# Second-order perturbation theory made rigorous with dressed annihilators: one C–Cl σ bond and two lone pairs of trans-dichloroethylene

trans-dichloroethylene (C₂H₂Cl₂, SMILES Cl/C=C/Cl, with its heavy atoms numbered from the left). It lies in the xy plane. Bond lengths in Å: C3–Cl4 1.71. We keep 6 electrons in 4 localized RHF/6-31G orbitals, and freeze the other 42. Filled in the mean field: 1 = σ(C3–Cl4), 2 = p(Cl4), 3 = pz(Cl4). Empty: 4 = σ*(C3–Cl4).

H = Σ h_pq E_pq + ½ Σ (pq|rs) (E_pq E_rs − δ_qr E_ps), where E_pq = a†_p↑ a_q↑ + a†_p↓ a_q↓. It is defined by these rounded integrals, in units of 10 millihartree, with h_pq = h_qp and (pq|rs) = (qp|rs) = (rs|pq). Any others are zero.
h11 = −314, h22 = −276, h33 = −275, h44 = −220, h14 = 30
(11|11) = 62, (11|22) = 43, (11|33) = 43, (11|44) = 55, (22|22) = 53, (22|33) = 47, (22|44) = 40, (33|33) = 52, (33|44) = 40, (44|44) = 55
(12|12) = 3, (13|13) = 3, (14|14) = 14, (23|23) = 3, (24|24) = 2, (34|34) = 2
(11|14) = 2, (22|14) = −9, (33|14) = −9, (44|14) = 5
(12|24) = −2, (13|34) = −2

Proved bounds are rounded outwards, and the gaps between them come from the printed numbers. Means, estimates and other approximate numbers below are rounded one at a time, so a list of them can miss its exact total in the last digit, and one that shows as zero may just be small.

The aim is to bound the lowest energy E of 6 electrons from below. The plan, which follows Hastings, is to square operators that annihilate the ground state to first order in the repulsion. Write E12 for E_pq with p = 1 and q = 2, n1 = E11, T12 = E12 + E21, a1 = a_1↑ and |A|² = A†A.

## Normal order about the mean field

The mean-field determinant Φ = |2220⟩ has the energy −1049, which is worked out below. Let i and j run over its filled orbitals and a and b over its empty ones, and count holes and excited electrons by x1 = 2 − n1, x2 = 2 − n2, x3 = 2 − n3 and x4 = n4. Then
H = −1049 + F + V + V† + W,
where V = ½ Σ (ia|jb) E_ai E_bj excites two electrons:
V = 7 E41² + E42² + E43²
W is the rest of the repulsion, written with operators X_pq (p ≤ q) that give zero on Φ: the de-excitations E_ia, the T_ij and T_ab, and δn_p, which is n_p less its value in Φ. It is Σ (pq|rs) X_pq† X_rs, with a factor ½ on each term in which neither X is a de-excitation. That leaves a one-electron operator F. It is the Fock operator, measured from Φ,
86 x1 + 49 x2 + 49 x3 + 32 x4
less the self-repulsion that W gives to a single hole or excited electron, which is ½ Σ_k (ik|kj) or ½ Σ_c (ac|cb), summed over the orbitals on its own side:
F = 52 x1 + 19.5 x2 + 20 x3 + 4.5 x4

## A trial state

H is small enough to diagonalize numerically, so we use the ground state and its energy to choose a short trial state, allowing up to seven configurations and 26 determinants in all. For an upper bound, mix these configurations, where |2220⟩ means a†_1↑ a†_1↓ a†_2↑ a†_2↓ a†_3↑ a†_3↓ acting on the vacuum, and so on:
φ1 = |2220⟩
φ2 = |0222⟩
φ3 = |2202⟩
The determinant |2220⟩ has the energy −2·314 − 2·276 − 2·275 + 62 + 53 + 52 + 4·43 + 4·43 + 4·47 − 2·3 − 2·3 − 2·3 = −1049. By the Slater–Condon rules, the lower triangle of ⟨φi|H + 1049|φj⟩ is
φ1: 0
φ2: 14, 161
φ3: 2, 3, 113
Take ψ = 50 φ1 − 4 φ2 − φ3. Then ⟨ψ|H + 1049|ψ⟩ = −3087 and ⟨ψ|ψ⟩ = 2517, so E ≤ −1049 − 3087/2517 ≤ −1050.22.

For comparison, second-order perturbation theory lowers the energy by Σ (ia|jb)(2 (ia|jb) − (ib|ja))/(ε_a + ε_b − ε_i − ε_j). With the diagonal of the Fock matrix as ε, and one term for each set of orbitals, that is 196/236 + 4/162 + 4/162 ≈ 0.88. It is an estimate, and not a bound in either direction.

## Dropping the rest of the repulsion

W gives zero on Φ, so dropping it costs nothing at first order. But it has to be nonnegative, and the factor ½, or the rounding of the integrals, can spoil that. Here T12² has the coefficient 1.5, |E24|² has 2 and each of their cross terms −2, whose square is more than the product. Add a little of some |X|², and pay for that out of F, using |E_ia|² ≤ x_i + x_a, δn_p² ≤ 2 x_p, and T_pq² ≤ 2 x_p + 2 x_q for two filled or two empty orbitals. Where W has some to spare, it can give to F instead, because an integer q has q² ≥ ±q. We tune these amounts numerically for the best bound, together with the weights of the squares in the next section.

Since the δn add up to zero, δn4 can be eliminated, and an exact Cholesky factorization of the coefficients then shows that
W + 0.1 δn2² + 0.5 δn3² + 1.6 δn4² + 0.2 T12² + 0.2 T13² + 0.5|E24|² + 0.5|E34|² − 4.3 δn1² ≥ 0.
The terms after W are at most −3.5 x1 + 1.1 x2 + 1.9 x3 + 4.2 x4, which comes out of F.

## Dressing the annihilators

To first order the ground state is (1 − ½ Σ t_iajb E_ai E_bj) Φ, for some amplitudes t. To that order it is annihilated by a_a + θ_a and by a_i† + θ_i, where
θ_a = Σ t_iajb a_i E_bj (summed over i, j, b) and θ_i = −Σ t_iajb a_a† E_bj (summed over a, j, b).
Square each of these with a weight w_p, and add its partner w_p |θ_p†|², and the same for spin down. The squares contain w_p x_p, which comes out of F. Their cross terms add up to exactly V + V† if
t_iajb = (ia|jb)/(w_i + w_a + w_j + w_b).
What remains is the anticommutator w_p (θ†θ + θθ†), in which the partner has cancelled the terms with six fermion operators. To bound it, expand θ = Σ c_m m, where each m is a different product of three operators that create holes or excited electrons. Each m†m + mm† is at most 1. If m and m′ have no factor in common, m† anticommutes with m′. If they share one or two factors, their cross terms are at most ½ |c c′| or |c c′| times the number of holes and excited electrons in the spin orbitals that they don't share.

The constants add up to the second-order formula with w_a in place of ε_a and −w_i in place of ε_i, so the weights should be as large as F allows. Its coefficients of x, after paying for W, are (55.5, 18.4, 18.1, 0.3). There are as many holes as excited electrons, so a chemical potential can move any amount from one side to the other. Only the sums w_i + w_a matter, and the tightest limit is about w3 + w4 ≤ 18.4. It can be worth exceeding a limit, but then the leftover one-electron operator goes negative, and that is paid for below. To avoid that, some must also be kept back for the cross terms, and a term b T_pq between two filled or two empty orbitals needs the amounts kept back from them to have a product of about b² or more. We alternate between tuning and adjusting what is kept back for the cross terms, and stop after three adjustments. Tuning the weights numerically, together with the changes to W, gives
w1 = 46, w2 = 9.4, w3 = 9.1, w4 = 9.1
The second-order formula then gives 196/110.2 + 4/37 + 4/36.4 ≈ 2.00.
With Σ for the sum over the two spins, and rounding up,
θ1 = −(14/110.2) a4†E41
46 Σ (θ1†θ1 + θ1θ1†) ≤ 1.49
θ2 = −(2/37) a4†E42
9.4 Σ (θ2†θ2 + θ2θ2†) ≤ 0.06
θ3 = −(2/36.4) a4†E43
9.1 Σ (θ3†θ3 + θ3θ3†) ≤ 0.06
θ4 = (14/110.2) a1E41 + (2/37) a2E42 + (2/36.4) a3E43
9.1 Σ (θ4†θ4 + θ4θ4†) ≤ 0.41 + 0.13 x1 + 0.09 x2 + 0.1 x3

Subtracting all this leaves the one-electron operator
9.37 x1 + 8.91 x2 + 8.9 x3 − 8.8 x4
It is zero in Φ. Filling the lowest eigenvectors of its matrix, with their eigenvalues bounded in exact arithmetic, shows that it is never below 0. Hence
E ≥ −1049 − 1.49 − 0.06 − 0.06 − 0.41 = −1051.02

The lower bound is at most 0.80 below the upper bound. Evaluating each nonnegative part in ψ shows where that slack lies.

| part | slack |
| --- | --- |
| the squares of the dressed operators | 0.39 |
| their partners | 0.01 |
| the bounds on the anticommutators | 0.03 |
| the dropped W, and the bounds on the terms added to it | 0.35 |
| the leftover one-electron operator | 0.01 |
| rounding of the total and of the rows above | 0.01 |

We also tried keeping part of |E14|² back from W and dressing it too, but tuning showed that little or nothing is worth keeping, so we stay with the simpler proof. For such a try we roughly estimate each de-excitation's gain, and take up to four, in the order of their orbitals, from those whose estimates are over 8% of the largest.

## Result

So −1051.02 ≤ E ≤ −1050.22 is proved for this Hamiltonian. The window is 0.80 wide (about 8.0 millihartree), against the 1.22 by which the upper bound lies below the mean-field determinant. Diagonalizing in floating point gives E ≈ −1050.26, which isn't part of the proof.

# The same method for one C–H σ bond and one C–Se σ bond of methaneselenol with its C–Se–H6 angle at 125°

Methaneselenol (CH₄Se, SMILES C[SeH]), with its C–Se–H6 angle set to 125°. Bond lengths in Å: C–Se 1.96; C–H4 1.09. We keep 4 electrons in 4 delocalized RHF/def2-SVP orbitals, named by their main parts, and freeze the other 40. Filled in the mean field: 1 = σ(C–H4) + σ(C–Se), 2 = σ(C–H4) − σ(C–Se). Empty: 3 = σ*(C–Se), 4 = σ*(C–H4).

H = Σ h_pq E_pq + ½ Σ (pq|rs) (E_pq E_rs − δ_qr E_ps), where E_pq = a†_p↑ a_q↑ + a†_p↓ a_q↓. It is defined by these rounded integrals, in millihartree, with h_pq = h_qp and (pq|rs) = (qp|rs) = (rs|pq). Any others are zero.
h11 = −2177, h22 = −1864, h33 = −1317, h44 = −1235, h12 = −53, h13 = −191, h14 = −125, h23 = 170, h24 = −60, h34 = −33
(11|11) = 585, (11|22) = 471, (11|33) = 437, (11|44) = 550, (22|22) = 465, (22|33) = 433, (22|44) = 447, (33|33) = 471, (33|44) = 387, (44|44) = 626
(12|12) = 118, (13|13) = 61, (14|14) = 95, (23|23) = 82, (24|24) = 69, (34|34) = 22
(11|12) = 60, (11|13) = 81, (11|14) = 39, (11|23) = −63, (11|24) = 1, (11|34) = 28, (22|12) = −7, (22|13) = 38, (22|14) = 30, (22|23) = −41, (22|24) = 28, (22|34) = −6, (33|12) = −52, (33|13) = 57, (33|14) = 68, (33|23) = −35, (33|24) = 49, (33|34) = −5, (44|12) = 120, (44|13) = 65, (44|14) = −5, (44|23) = −96, (44|24) = −11, (44|34) = 17
(12|13) = 3, (12|14) = −29, (12|23) = −35, (12|24) = −25, (12|34) = 10, (13|14) = 35, (13|23) = −49, (13|24) = 17, (13|34) = 13, (14|23) = −14, (14|24) = 66, (14|34) = −2, (23|24) = −23, (23|34) = 6, (24|34) = −21

The aim is to bound the lowest energy E of 4 electrons from below.

## Normal order about the mean field

The mean-field determinant Φ = |2200⟩ has the energy −5384, which is worked out below. Let i and j run over its filled orbitals and a and b over its empty ones, and count holes and excited electrons by x1 = 2 − n1, x2 = 2 − n2, x3 = n3 and x4 = n4. Then
H = −5384 + F + V + V† + W,
where V = ½ Σ (ia|jb) E_ai E_bj excites two electrons:
V = 30.5 E31² + 35 E31E41 − 49 E31E32 + 17 E31E42 + 47.5 E41² − 14 E41E32 + 66 E41E42 + 41 E32² − 23 E32E42 + 34.5 E42²
W is the rest of the repulsion, written with operators X_pq (p ≤ q) that give zero on Φ: the de-excitations E_ia, the T_ij and T_ab, and δn_p, which is n_p less its value in Φ. That leaves a one-electron operator F. It is the Fock operator, measured from Φ,
768 x1 + 575 x2 + 280 x3 + 595 x4 + T13 − T14 − T24 − T34
less the self-repulsion that W gives to a single hole or excited electron, which is ½ Σ_k (ik|kj) or ½ Σ_c (ac|cb), summed over the orbitals on its own side:
F = 416.5 x1 + 283.5 x2 + 33.5 x3 + 271 x4 + 26.5 T12 + T13 − T14 − T24 − 7 T34

## A trial state

H is small enough to diagonalize numerically, so we use the ground state and its energy to choose a short trial state, allowing up to seven configurations and 26 determinants in all. For an upper bound, mix these configurations, where |↑↓02⟩ means a†_1↑ a†_2↓ a†_4↑ a†_4↓ acting on the vacuum, and so on:
φ1 = |2200⟩
φ2 = |2020⟩
φ3 = |0202⟩
φ4 = |↑↓02⟩ − |↓↑02⟩
φ5 = |↑↓20⟩ − |↓↑20⟩
φ6 = |2002⟩
φ7 = |0220⟩
The determinant |2200⟩ has the energy −2·2177 − 2·1864 + 585 + 465 + 4·471 − 2·118 = −5384. By the Slater–Condon rules, the lower triangle of ⟨φi|H + 5384|φj⟩ is
φ1: 0
φ2: 82, 1078
φ3: 95, 0, 1927
φ4: −132, 0, 228, 3836
φ5: 98, −96, 0, 44, 2732
φ6: 69, 22, 118, 362, 0, 1781
φ7: 61, 118, 22, 0, −230, 0, 1526
Take ψ = 100 φ1 − 7 φ2 − 5 φ3 + 4 φ4 − 4 φ5 − 4 φ6 − 4 φ7. Then ⟨ψ|H + 5384|ψ⟩ = −260211 and ⟨ψ|ψ⟩ = 10170, so E ≤ −5384 − 260211/10170 ≤ −5409.5.

For comparison, second-order perturbation theory lowers the energy by Σ (ia|jb)(2 (ia|jb) − (ib|ja))/(ε_a + ε_b − ε_i − ε_j). With the diagonal of the Fock matrix as ε, and one term for each set of orbitals, that is 3721/2096 + 2450/2411 + 4802/1903 + 2892/2218 + 9025/2726 + 8712/2533 + 6724/1710 + 1058/2025 + 4761/2340 ≈ 19.9.

## Dropping the rest of the repulsion

W gives zero on Φ, so dropping it costs nothing at first order. But it has to be nonnegative, and the factor ½, or the rounding of the integrals, can spoil that. Add a little of some |X|², and pay for that out of F, using |E_ia|² ≤ x_i + x_a, δn_p² ≤ 2 x_p, and T_pq² ≤ 2 x_p + 2 x_q for two filled or two empty orbitals. Where W has some to spare, it can give to F instead, because an integer q has q² ≥ ±q.

Since the δn add up to zero, δn4 can be eliminated, and an exact Cholesky factorization of the coefficients then shows that
W + 19 δn1² + 4 δn2² + 22|E13|² + 20|E14|² + 3|E24|² + 9 T34² − 7 δn3² ≥ 0.
The terms after W are at most 80 x1 + 11 x2 + 33 x3 + 41 x4, which comes out of F.

## Dressing the annihilators

The constants add up to the second-order formula with w_a in place of ε_a and −w_i in place of ε_i, so the weights should be as large as F allows. Its coefficients of x, after paying for W, are (336.5, 272.5, 0.5, 230). Only the sums w_i + w_a matter, and the tightest limit is about w2 + w3 ≤ 273. It can be worth exceeding a limit, but then the leftover one-electron operator goes negative, and that is paid for below. Tuning the weights numerically, together with the changes to W, gives
w1 = 125, w2 = 73, w3 = 73, w4 = 292
The second-order formula then gives 3721/396 + 2450/615 + 4802/344 + 2892/563 + 9025/834 + 8712/782 + 6724/292 + 1058/511 + 4761/730 ≈ 86.1.
With Σ for the sum over the two spins, and rounding up,
θ1 = −(61/396) a3†E31 − (35/615) a3†E41 + (49/344) a3†E32 − (17/563) a3†E42 − (35/615) a4†E31 − (95/834) a4†E41 + (14/563) a4†E32 − (66/782) a4†E42
125 Σ (θ1†θ1 + θ1θ1†) ≤ 18.8 + 8.2 x1 + 10.2 x2 + 14.4 x3 + 14.5 x4
θ2 = (49/344) a3†E31 + (14/563) a3†E41 − (82/292) a3†E32 + (23/511) a3†E42 − (17/563) a4†E31 − (66/782) a4†E41 + (23/511) a4†E32 − (69/730) a4†E42
73 Σ (θ2†θ2 + θ2θ2†) ≤ 18.1 + 7.3 x1 + 6.2 x2 + 9.5 x3 + 9.4 x4
θ3 = (61/396) a1E31 + (35/615) a1E41 − (49/344) a1E32 + (17/563) a1E42 − (49/344) a2E31 − (14/563) a2E41 + (82/292) a2E32 − (23/511) a2E42
73 Σ (θ3†θ3 + θ3θ3†) ≤ 22.4 + 18.1 x1 + 18.1 x2 + 5.6 x3 + 6.2 x4
θ4 = (35/615) a1E31 + (95/834) a1E41 − (14/563) a1E32 + (66/782) a1E42 + (17/563) a2E31 + (66/782) a2E41 − (23/511) a2E32 + (69/730) a2E42
292 Σ (θ4†θ4 + θ4θ4†) ≤ 26.9 + 26.7 x1 + 26.6 x2 + 14.3 x3 + 11.8 x4

Subtracting all this leaves the one-electron operator
151.2 x1 + 138.4 x2 − 116.3 x3 − 103.9 x4 + 26.5 T12 + T13 − T14 − T24 − 7 T34
It is zero in Φ. Filling the lowest eigenvectors of its matrix, with their eigenvalues bounded in exact arithmetic, shows that it is never below −3.9. Hence
E ≥ −5384 − 18.8 − 18.1 − 22.4 − 26.9 − 3.9 = −5474.1

The lower bound is at most 64.6 below the upper bound.

| part | slack |
| --- | --- |
| the squares of the dressed operators | 45.0 |
| their partners | 0.6 |
| the bounds on the anticommutators | 3.8 |
| the dropped W, and the bounds on the terms added to it | 9.9 |
| the leftover one-electron operator | 5.1 |
| rounding of the total and of the rows above | 0.2 |

We also tried keeping parts of |E13|², |E14|², |E23|² and |E24|² back from W and dressing them too, but tuning showed that little or nothing is worth keeping, so we stay with the simpler proof.

## Result

So −5474.1 ≤ E ≤ −5409.5 is proved for this Hamiltonian. The window is 64.6 millihartree wide, against the 25.5 by which the upper bound lies below the mean-field determinant. Diagonalizing in floating point gives E ≈ −5412.9, which isn't part of the proof.

# The same method for one C–H σ bond and one C–Se σ bond of methaneselenol with its C–Se–H6 angle at 165°

Methaneselenol (CH₄Se, SMILES C[SeH]), with its C–Se–H6 angle set to 165°. Bond lengths in Å: C–Se 1.96; C–H4 1.09. We keep 4 electrons in 4 delocalized RHF/def2-SVP orbitals, named by their main parts, and freeze the other 40. Filled in the mean field: 1 = σ(C–H4) + σ(C–Se), 2 = σ(C–H4) − σ(C–Se). Empty: 3 = σ*(C–Se), 4 = σ*(C–H4).

H = Σ h_pq E_pq + ½ Σ (pq|rs) (E_pq E_rs − δ_qr E_ps), where E_pq = a†_p↑ a_q↑ + a†_p↓ a_q↓. It is defined by these rounded integrals, in millihartree, with h_pq = h_qp and (pq|rs) = (qp|rs) = (rs|pq). Any others are zero.
h11 = −2125, h22 = −1865, h33 = −1396, h44 = −1197, h12 = −72, h13 = −169, h14 = −105, h23 = 120, h24 = −69, h34 = −27
(11|11) = 552, (11|22) = 462, (11|33) = 466, (11|44) = 528, (22|22) = 451, (22|33) = 442, (22|44) = 441, (33|33) = 518, (33|44) = 419, (44|44) = 624
(12|12) = 132, (13|13) = 69, (14|14) = 87, (23|23) = 76, (24|24) = 72, (34|34) = 27
(11|12) = 67, (11|13) = 71, (11|14) = 36, (11|23) = −43, (11|24) = 10, (11|34) = 27, (22|12) = 5, (22|13) = 23, (22|14) = 24, (22|23) = −19, (22|24) = 24, (22|34) = −6, (33|12) = −33, (33|13) = 72, (33|14) = 72, (33|23) = −38, (33|24) = 59, (33|34) = −8, (44|12) = 140, (44|13) = 60, (44|14) = −8, (44|23) = −89, (44|24) = −7, (44|34) = 20
(12|13) = 15, (12|14) = −24, (12|23) = −52, (12|24) = −21, (12|34) = 18, (13|14) = 35, (13|23) = −44, (13|24) = 23, (13|34) = 13, (14|23) = −5, (14|24) = 68, (14|34) = −7, (23|24) = −20, (23|34) = 7, (24|34) = −25

The aim is to bound the lowest energy E of 4 electrons from below.

## Normal order about the mean field

The mean-field determinant Φ = |2200⟩ has the energy −5393, which is worked out below. Let i and j run over its filled orbitals and a and b over its empty ones, and count holes and excited electrons by x1 = 2 − n1, x2 = 2 − n2, x3 = n3 and x4 = n4. Then
H = −5393 + F + V + V† + W,
where V = ½ Σ (ia|jb) E_ai E_bj excites two electrons:
V = 34.5 E31² + 35 E31E41 − 44 E31E32 + 23 E31E42 + 43.5 E41² − 5 E41E32 + 68 E41E42 + 38 E32² − 20 E32E42 + 36 E42²
W is the rest of the repulsion, written with operators X_pq (p ≤ q) that give zero on Φ: the de-excitations E_ia, the T_ij and T_ab, and δn_p, which is n_p less its value in Φ. That leaves a one-electron operator F. It is the Fock operator, measured from Φ,
781 x1 + 622 x2 + 275 x3 + 582 x4 − T24
less the self-repulsion that W gives to a single hole or excited electron, which is ½ Σ_k (ik|kj) or ½ Σ_c (ac|cb), summed over the orbitals on its own side:
F = 439 x1 + 330.5 x2 + 2.5 x3 + 256.5 x4 + 36 T12 − T24 − 6 T34

## A trial state

H is small enough to diagonalize numerically, so we use the ground state and its energy to choose a short trial state, allowing up to seven configurations and 26 determinants in all. For an upper bound, mix these configurations, where |↑↓02⟩ means a†_1↑ a†_2↓ a†_4↑ a†_4↓ acting on the vacuum, and so on:
φ1 = |2200⟩
φ2 = |2020⟩
φ3 = |↑↓02⟩ − |↓↑02⟩
φ4 = |0202⟩
φ5 = |2002⟩
φ6 = |↑↓20⟩ − |↓↑20⟩
φ7 = |0220⟩
The determinant |2200⟩ has the energy −2·2125 − 2·1865 + 552 + 451 + 4·462 − 2·132 = −5393. By the Slater–Condon rules, the lower triangle of ⟨φi|H + 5393|φj⟩ is
φ1: 0
φ2: 76, 1147
φ3: −136, 0, 4012
φ4: 87, 0, 290, 1964
φ5: 72, 27, 414, 132, 1863
φ6: 88, −54, 54, 0, 0, 2788
φ7: 69, 132, 0, 27, 0, −178, 1456
Take ψ = 200 φ1 − 12 φ2 + 8 φ3 − 9 φ4 − 9 φ5 − 7 φ6 − 9 φ7. Then ⟨ψ|H + 5393|ψ⟩ = −959551 and ⟨ψ|ψ⟩ = 40613, so E ≤ −5393 − 959551/40613 ≤ −5416.6.

For comparison, second-order perturbation theory lowers the energy by Σ (ia|jb)(2 (ia|jb) − (ib|ja))/(ε_a + ε_b − ε_i − ε_j). With the diagonal of the Fock matrix as ε, and one term for each set of orbitals, that is 4761/2112 + 2450/2419 + 3872/1953 + 2676/2260 + 7569/2726 + 9248/2567 + 5776/1794 + 800/2101 + 5184/2408 ≈ 18.6.

## Dropping the rest of the repulsion

W gives zero on Φ, so dropping it costs nothing at first order. But it has to be nonnegative, and the factor ½, or the rounding of the integrals, can spoil that. Add a little of some |X|², and pay for that out of F, using |E_ia|² ≤ x_i + x_a, δn_p² ≤ 2 x_p, and T_pq² ≤ 2 x_p + 2 x_q for two filled or two empty orbitals. Where W has some to spare, it can give to F instead, because an integer q has q² ≥ ±q.

Since the δn add up to zero, δn4 can be eliminated, and an exact Cholesky factorization of the coefficients then shows that
W + 17 δn1² + 11 δn2² + 13|E13|² + 12|E14|² + 6|E23|² + 5|E24|² + 10 T34² ≥ 0.
The terms after W are at most 59 x1 + 33 x2 + 39 x3 + 37 x4, which comes out of F.

## Dressing the annihilators

The constants add up to the second-order formula with w_a in place of ε_a and −w_i in place of ε_i, so the weights should be as large as F allows. Its coefficients of x, after paying for W, are (380, 297.5, −36.5, 219.5). Only the sums w_i + w_a matter, and the tightest limit is about w2 + w3 ≤ 261. It can be worth exceeding a limit, but then the leftover one-electron operator goes negative, and that is paid for below. Tuning the weights numerically, together with the changes to W, gives
w1 = 133, w2 = 68, w3 = 68, w4 = 314
The second-order formula then gives 4761/402 + 2450/648 + 3872/337 + 2676/583 + 7569/894 + 9248/829 + 5776/272 + 800/518 + 5184/764 ≈ 80.9.
With Σ for the sum over the two spins, and rounding up,
θ1 = −(69/402) a3†E31 − (35/648) a3†E41 + (44/337) a3†E32 − (23/583) a3†E42 − (35/648) a4†E31 − (87/894) a4†E41 + (5/583) a4†E32 − (68/829) a4†E42
133 Σ (θ1†θ1 + θ1θ1†) ≤ 19.3 + 8 x1 + 9.7 x2 + 13.7 x3 + 13.9 x4
θ2 = (44/337) a3†E31 + (5/583) a3†E41 − (76/272) a3†E32 + (20/518) a3†E42 − (23/583) a4†E31 − (68/829) a4†E41 + (20/518) a4†E32 − (72/764) a4†E42
68 Σ (θ2†θ2 + θ2θ2†) ≤ 16 + 5.9 x1 + 5.1 x2 + 7.7 x3 + 7.6 x4
θ3 = (69/402) a1E31 + (35/648) a1E41 − (44/337) a1E32 + (23/583) a1E42 − (44/337) a2E31 − (5/583) a2E41 + (76/272) a2E32 − (20/518) a2E42
68 Σ (θ3†θ3 + θ3θ3†) ≤ 20.4 + 15.8 x1 + 15.9 x2 + 4.6 x3 + 5 x4
θ4 = (35/648) a1E31 + (87/894) a1E41 − (5/583) a1E32 + (68/829) a1E42 + (23/583) a2E31 + (68/829) a2E41 − (20/518) a2E32 + (72/764) a2E42
314 Σ (θ4†θ4 + θ4θ4†) ≤ 25.3 + 24.9 x1 + 24.4 x2 + 12.7 x3 + 10.6 x4

Subtracting all this leaves the one-electron operator
192.4 x1 + 174.4 x2 − 143.2 x3 − 131.6 x4 + 36 T12 − T24 − 6 T34
It is zero in Φ. Filling the lowest eigenvectors of its matrix, with their eigenvalues bounded in exact arithmetic, shows that it is never below −0.4. Hence
E ≥ −5393 − 19.3 − 16 − 20.4 − 25.3 − 0.4 = −5474.4

The lower bound is at most 57.8 below the upper bound.

| part | slack |
| --- | --- |
| the squares of the dressed operators | 42.7 |
| their partners | 0.5 |
| the bounds on the anticommutators | 3.1 |
| the dropped W, and the bounds on the terms added to it | 9.7 |
| the leftover one-electron operator | 1.8 |

We also tried keeping parts of |E13|², |E14|², |E23|² and |E24|² back from W and dressing them too, but tuning showed that little or nothing is worth keeping, so we stay with the simpler proof.

## Result

So −5474.4 ≤ E ≤ −5416.6 is proved for this Hamiltonian. The window is 57.8 millihartree wide, against the 23.6 by which the upper bound lies below the mean-field determinant. Diagonalizing in floating point gives E ≈ −5420.1, which isn't part of the proof.